Two electrons in a prolate quantum dot

Two electrons in a trap with frequencies 1.5, 1.5 and 1 have the relative Hamiltonian H = p² + ¼[2.25(x² + y²) + z²] + λ/r on ℝ³, in oscillator units, with λ = 14. E₁ ≤ E₂ ≤ … are its singlet levels that are even in z, with angular momentum 0 about that axis.

Bounds, including ρ, are rounded outwards (lower ones down, upper ones up). Gaps come from the printed numbers.

At λ = 0, the levels (i + ½) + 1.5(j + 1), with i even and j = 0, 2, …, begin with 2 at (0, 0), 4 at (2, 0), 5 at (0, 2), 6 at (4, 0), 7 at (2, 2), 8 at (0, 4), 8 at (6, 0), 9 at (4, 2), 10 at (2, 4), 10 at (8, 0) and 11 at (0, 6). The tangent 14/r ≥ 21/3.05 − 7r²/3.05³ takes 0.98687 off each squared trap frequency, leaving modes 0.1146 and 1.1239. So E₁ ≥ 8.066 from 6.8852 + 0.5 × 0.1146 + 1 × 1.1239 and E₂ ≥ 8.295 from 6.8852 + 2.5 × 0.1146 + 1 × 1.1239.

Trial functions are rᵏ Y(l, m = 0) exp(−0.3r²), with θ the angle from the z axis and |l| ≤ k ≤ D. H sends rᵏ to [l(l + 1) − k(k + 1)]rᵏ⁻² + λrᵏ⁻¹ + (1.2k + 1.8)rᵏ + (0.2025 − 0.3125 cos²θ)rᵏ⁺², and between l = 0, 2 and 4, cos²θ has diagonal 1/3, 11/21, 39/77 and couplings √(4/45) and √(16/245).

Levels rise with λ, and if Eₙ₊₁ ≥ ρ, a state with mean η < ρ and variance σ² proves Eₙ ≥ η − σ²/(ρ − η). So start from E₁₁ ≥ 11, and raise λ while the Ritz value of E₁₀ (D = 28) stays under that.
λ | Ritz values just below η | η − σ²/(ρ − η) | from here on
2.25 | 8.85, 9.24, 9.84, 10.75 | 10.8944 − (1.2×10⁻¹⁴)/(11 − 10.8944) | E₁₀ ≥ 10.894
2.5 | 8.06, 8.94, 9.36, 9.93 | 10.8348 − (1.7×10⁻¹⁴)/(10.894 − 10.8348) | E₉ ≥ 10.834
4.5 | 7.99, 8.87, 9.67, 10.25 | 10.7158 − (5.5×10⁻¹⁶)/(10.834 − 10.7158) | E₈ ≥ 10.715
5.5 | 7.92, 8.41, 9.26, 10.02 | 10.6306 − (3.9×10⁻¹⁶)/(10.715 − 10.6306) | E₇ ≥ 10.63
7 | 7.32, 8.51, 9.03, 9.85 | 10.55402 − (1.50×10⁻¹⁵)/(10.63 − 10.55402) | E₆ ≥ 10.554
8.75 | 6.96, 8.07, 9.15, 9.70 | 10.5084 − (2.1×10⁻¹⁶)/(10.554 − 10.5084) | E₅ ≥ 10.508
10.75 | 7.72, 8.88, 9.86 | 10.42101 − (3.68×10⁻¹⁷)/(10.508 − 10.42101) | E₄ ≥ 10.421
12.25 | 8.26, 9.46 | 10.3726 − (5.0×10⁻¹⁷)/(10.421 − 10.3726) | E₃ ≥ 10.372

At λ = 14, take ρ = 10.372. On the lowest two Ritz vectors, each negative eigenvalue μ of H − ρ against (H − ρ)² gives one of Lehmann's lower bounds ρ + 1/μ, from E₂ down. E₁'s gap is relative to its Coulomb shift 6.86.
D | functions | E₂ | E₁ | σ² for E₁ | gap | time
4 | 9 | [8.92, 10.35] | [−18.71, 8.94] | 0.34 | 403% | 8 ms
6 | 16 | [9.42, 10.16] | [8.814, 8.866] | 0.034 | 0.76% | 10 ms
8 | 25 | [10.042, 10.120] | [8.8588, 8.8603] | 0.0020 | 0.022% | 20 ms
12 | 49 | [10.11662, 10.11685] | [8.8599989, 8.8600008] | 2.7×10⁻⁶ | 2.8×10⁻⁵% | 20 ms
16 | 81 | [10.11683880, 10.11683905] | [8.860000479, 8.860000482] | 1.9×10⁻⁹ | 4.4×10⁻⁸% | 40 ms
Neither 4 nor 8.295 could have served as Temple's ρ for E₁. E₁'s trial state has weights 0.4552, 0.4757, 0.0647, 0.0042, 0.0002 in l = 0, 2, 4, 6, 8, and under 0.0001 in each other l.